The order of the low levels of LiHe₂⁵⁺ (isosceles triangle with apex angle 45°, R = 1 bohr)

Two electrons move in the continuum around fixed nuclei: He(1) and He(2) are each a distance R from Li, at an angle of 45°, where R = 1. In atomic units Ĥ = h₁ + h₂ + 1/r₁₂, with h = −∇²/2 − 2/r_He(1) − 3/r_Li − 2/r_He(2). Energies omit the nuclear repulsion, 4/0.7654 + 2·6/1 ≈ 17.226. The point group is C2v, with He(1) at (0, 0.38, −0.40), Li at (0, 0, 0.53) and He(2) at (0, −0.38, −0.40). Levels are numbered 1¹A₁, 2¹A₁, … in each sector. How much of their order can be proved?

Bounds are rounded outwards (lower ones down, upper ones up). Gaps come from the printed numbers.

The states of h below −1.24 are counted by the eigenvalues above 1 of its Birman–Schwinger kernel. Expanding that in 1950 Sturmians, with a bound on the rest, shows that eigenvalue number 30 is at most 0.955, so there are only 29: 12×a₁ + 7×b₂ + 7×b₁ + 3×a₂. Gaussian orbitals |i⟩ approximate those, and 5×a₁ + 3×b₂ + 3×b₁ + a₂ more allow for correlation. Bounds on their residuals prove h ≥ Σ eᵢ|i⟩⟨i| − 1.24(1 − P), where P projects on all 41. These are the main ones used below, with their radius about the centre of charge, their mean inverse distance from each kind of centre (which shows where they sit) and their e:

orbital | √⟨r²⟩ | ⟨1/r_He(1)⟩ | ⟨1/r_Li⟩ | e
1a₁ | 0.654 | 1.47 | 2.36 | −9.088
2a₁ | 0.816 | 1.62 | 1.93 | −6.752
1b₂ | 0.960 | 1.57 | 1.01 | −5.222
1b₁ | 1.12 | 0.99 | 1.02 | −4.335
3a₁ | 1.6 | 0.77 | 0.86 | −3.506
4a₁ | 1.5 | 0.87 | 0.91 | −3.009
2b₂ | 1.5 | 0.87 | 0.91 | −2.985
5a₁ | 1.9 | 0.67 | 0.76 | −2.684

Without repulsion a configuration has its bare energy, the sum of its e. A state with an electron outside P is only known to lie above −9.088 − 1.24 = −10.328, a ceiling on every bound from these orbitals. Bazley's projection restores part of the repulsion: by Cauchy–Schwarz, 1/r₁₂ is at least the operator that is (Q r₁₂ Q)⁻¹ on a set Q of configurations and 0 elsewhere, so that replacement lowers every level. Here Q holds all 1681 products, and the true Ĥ in the same space gives upper bounds (27 s). Each gap is relative to the level's distance below the one-electron ion at −9.084.

level | leading configuration (uncertified) | its bare energy | lower | upper | gap
1¹A₁ | (1a₁)² 97% | −9.088 − 9.088 = −18.176 | −16.743 | −16.664 | 1.0%
1³A₁ | 1a₁ 2a₁ over 99% | −9.088 − 6.752 = −15.840 | −14.892 | −14.872 | 0.35%
2¹A₁ | 1a₁ 2a₁ 97% | −9.088 − 6.752 = −15.840 | −14.276 | −14.142 | 2.6%
1³B₂ | 1a₁ 1b₂ over 99% | −9.088 − 5.222 = −14.310 | −13.389 | −13.370 | 0.44%
1¹B₂ | 1a₁ 1b₂ 97% | −9.088 − 5.222 = −14.310 | −13.161 | −13.103 | 1.4%
1³B₁ | 1a₁ 1b₁ 99% | −9.088 − 4.335 = −13.423 | −12.554 | −12.536 | 0.52%
1¹B₁ | 1a₁ 1b₁ 97% | −9.088 − 4.335 = −13.423 | −12.407 | −12.364 | 1.3%
3¹A₁ | (2a₁)² 94% | −6.752 − 6.752 = −13.504 | −12.321 | −12.241 | 2.5%
2³A₁ | 1a₁ 3a₁ 98% | −9.088 − 3.506 = −12.594 | −11.908 | −11.894 | 0.50%
4¹A₁ | 1a₁ 3a₁ 95% | −9.088 − 3.506 = −12.594 | −11.821 | −11.779 | 1.6%
3³A₁ | 1a₁ 4a₁ 92% | −9.088 − 3.009 = −12.097 | −11.399 | −11.378 | 0.92%
2¹B₂ | 1a₁ 2b₂ 84% | −9.088 − 2.985 = −12.073 | −11.353 | −11.330 | 1.0%
2³B₂ | 1a₁ 2b₂ 94% | −9.088 − 2.985 = −12.073 | −11.337 | −11.314 | 1.0%
5¹A₁ | 1a₁ 4a₁ 84% | −9.088 − 3.009 = −12.097 | −11.327 | −11.273 | 2.5%
4³A₁ | 1a₁ 5a₁ 91% | −9.088 − 2.684 = −11.772 | −11.162 | −11.143 | 0.92%

The same calculation puts every other level at −11.126 or above, so exactly 8·1 + 7·3 = 29 states lie lower, counting each level's spin and spatial degeneracy. The proved order is 1¹A₁ < 1³A₁ < 2¹A₁ < 1³B₂ < 1¹B₂ < 1³B₁ < 1¹B₁ < 3¹A₁ < 2³A₁ < 4¹A₁ < 3³A₁ < {2¹B₂, 2³B₂, 5¹A₁} < 4³A₁, with chains of overlapping enclosures in braces. Within braces, 2¹B₂ lies below 5¹A₁. Repulsion puts 1¹B₁ below 3¹A₁, although 1a₁ 1b₁ starts 0.081 above (2a₁)².

Separate Temple–Lehmann bounds with correlated Gaussians narrow 1¹A₁ to [−16.6688945, −16.6688640], 1³A₁ to [−14.8736221, −14.8735908], 2¹A₁ to [−14.15339, −14.15304] and 1³B₂ to [−13.372177, −13.372024].

Where one configuration makes up at least half of both a triplet and a singlet of the same symmetry, the best of these enclosures test Hund's rule. The means are those of the pure configuration in each spin:

configuration | levels | ⟨r₁₂⟩ | ⟨1/r₁₂⟩ | singlet − triplet | lower level
1a₁ 2a₁ | 1³A₁, 2¹A₁ | 1.16, 0.766 | 0.978, 1.78 | [0.7202008, 0.7205821] | triplet
1a₁ 1b₂ | 1³B₂, 1¹B₂ | 1.20, 1.00 | 0.957, 1.30 | [0.211024, 0.269177] | triplet
1a₁ 1b₁ | 1³B₁, 1¹B₁ | 1.27, 1.13 | 0.912, 1.14 | [0.129, 0.190] | triplet
1a₁ 3a₁ | 2³A₁, 4¹A₁ | 1.61, 1.57 | 0.725, 0.878 | [0.073, 0.129] | triplet
1a₁ 4a₁ | 3³A₁, 5¹A₁ | 1.58, 1.56 | 0.762, 0.868 | [0.051, 0.126] | triplet
1a₁ 2b₂ | 2³B₂, 2¹B₂ | 1.48, 1.46 | 0.802, 0.888 | [−0.039, 0.007] | undecided